A particle in a convex hexagon

The vertices are A(0, 0), B(5, 0), C(7, 2), D(6, 5), E(3, 5) and F(1, 4). Bound the lowest eigenvalue λ of the continuum −∇² with hard walls.

Bounds are rounded outwards (lower ones down, upper ones up), and mean energies are rounded up. Gaps and errors come from the printed bounds.

Each side has a linear function d that vanishes on it, and a point's distance from it is d/|∇d|.

side | function | length | value at (4, 3) | length/distance
AB | d₁ = y | 5 | 3 | 5/3
BC | d₂ = y + 5 − x | 2√2 | 4 | 1
CD | d₃ = 23 − 3x − y | √10 | 8 | 5/4
DE | d₄ = 5 − y | 3 | 2 | 3/2
EF | d₅ = x + 7 − 2y | √5 | 5 | 1
FA | d₆ = 4x − y | √17 | 13 | 17/13

The area is S = 27.5, the perimeter P = 20.350, and the last column adds up to Q = 7.7244. As d₁ + d₄ = 5, the inradius is R ≤ 5/(1 + 1) ≤ 2.500. With j = 2.4048255… the first zero of J₀, the classical inequalities for convex regions give:

name | inequality | bound
Hersch | λ ≥ (π/2R)² | 0.3947
Makai | λ ≥ (πP/4S)² | 0.3377
Faber–Krahn | λ ≥ πj²/S | 0.6606
Pólya–Szegő | λ ≤ j²Q/2S | 0.8123
Pólya | λ ≤ (πP/2S)² | 1.352

Next, |∇ψ|² = (∂yψ)² + (∂xψ)². The longest chords in these directions are 5×(0, 1) (between E and (3, 0)) and (13/2)×(1, 0) (between C and (1/2, 2)). On a chord t×v, the squared derivative along v costs at least π²/t², so λ ≥ π²(1/25 + 4/169) ≥ 0.6283.

Barta's bound is the infimum of −∇²φ/φ for a positive φ. With φ = d₁^0.8 d₂^0.3 d₃^0.8 d₄^0.7 d₅^0.2 d₆^0.9 that ratio is

0.16/d₁² + 0.42/d₂² + 1.6/d₃² + 0.21/d₄² + 0.8/d₅² + 1.53/d₆² − 0.48/(d₁d₂) + 1.28/(d₁d₃) + 1.12/(d₁d₄) + 0.64/(d₁d₅) + 1.44/(d₁d₆) − 0.96/(d₂d₃) + 0.42/(d₂d₄) + 0.36/(d₂d₅) + 2.7/(d₂d₆) − 1.12/(d₃d₄) + 0.32/(d₃d₅) + 15.84/(d₃d₆) − 0.56/(d₄d₅) − 1.26/(d₄d₆) − 2.16/(d₅d₆).

Exact Bernstein coefficients on 14 triangles show it to be at least 0.48. At (3.5, 3), where d = (3, 4.5, 9.5, 2, 4.5, 11), it is 0.4815. This bound is below Faber–Krahn's.

Crouzeix–Raviart elements prove λ₂ ≥ 1.55, so Temple's bound is mean − variance/(1.55 − mean). The trial states are d₁d₂d₃d₄d₅d₆ times a polynomial. The mean energy and variance below belong to the polynomial that is best for Temple, and Rayleigh's upper bound has its own.

degree | terms | mean | variance | Temple | Rayleigh | gap/Rayleigh | time
0 | 1 | 0.8343 | 0.32826 | 0.3756 | 0.8343 | 55% | 8 ms
1 | 3 | 0.7665 | 0.2233 | 0.4814 | 0.7553 | 36% | 9 ms
2 | 6 | 0.7640 | 0.196 | 0.5146 | 0.7282 | 29% | 10 ms
4 | 15 | 0.7802 | 0.1616 | 0.5702 | 0.7177 | 21% | 20 ms
6 | 28 | 0.7640 | 0.1262 | 0.6034 | 0.7152 | 16% | 30 ms
8 | 45 | 0.76485 | 0.11051 | 0.6240 | 0.71440 | 13% | 50 ms

Lehmann–Goerisch with 741 quintic finite-element functions gives 0.7136557 ≤ λ ≤ 0.7136569. Measured from the latter, Temple's error at degree 8 is about 120 times Rayleigh's. At E, with 153.4°, ψ grows as r^1.17, but these polynomials as r².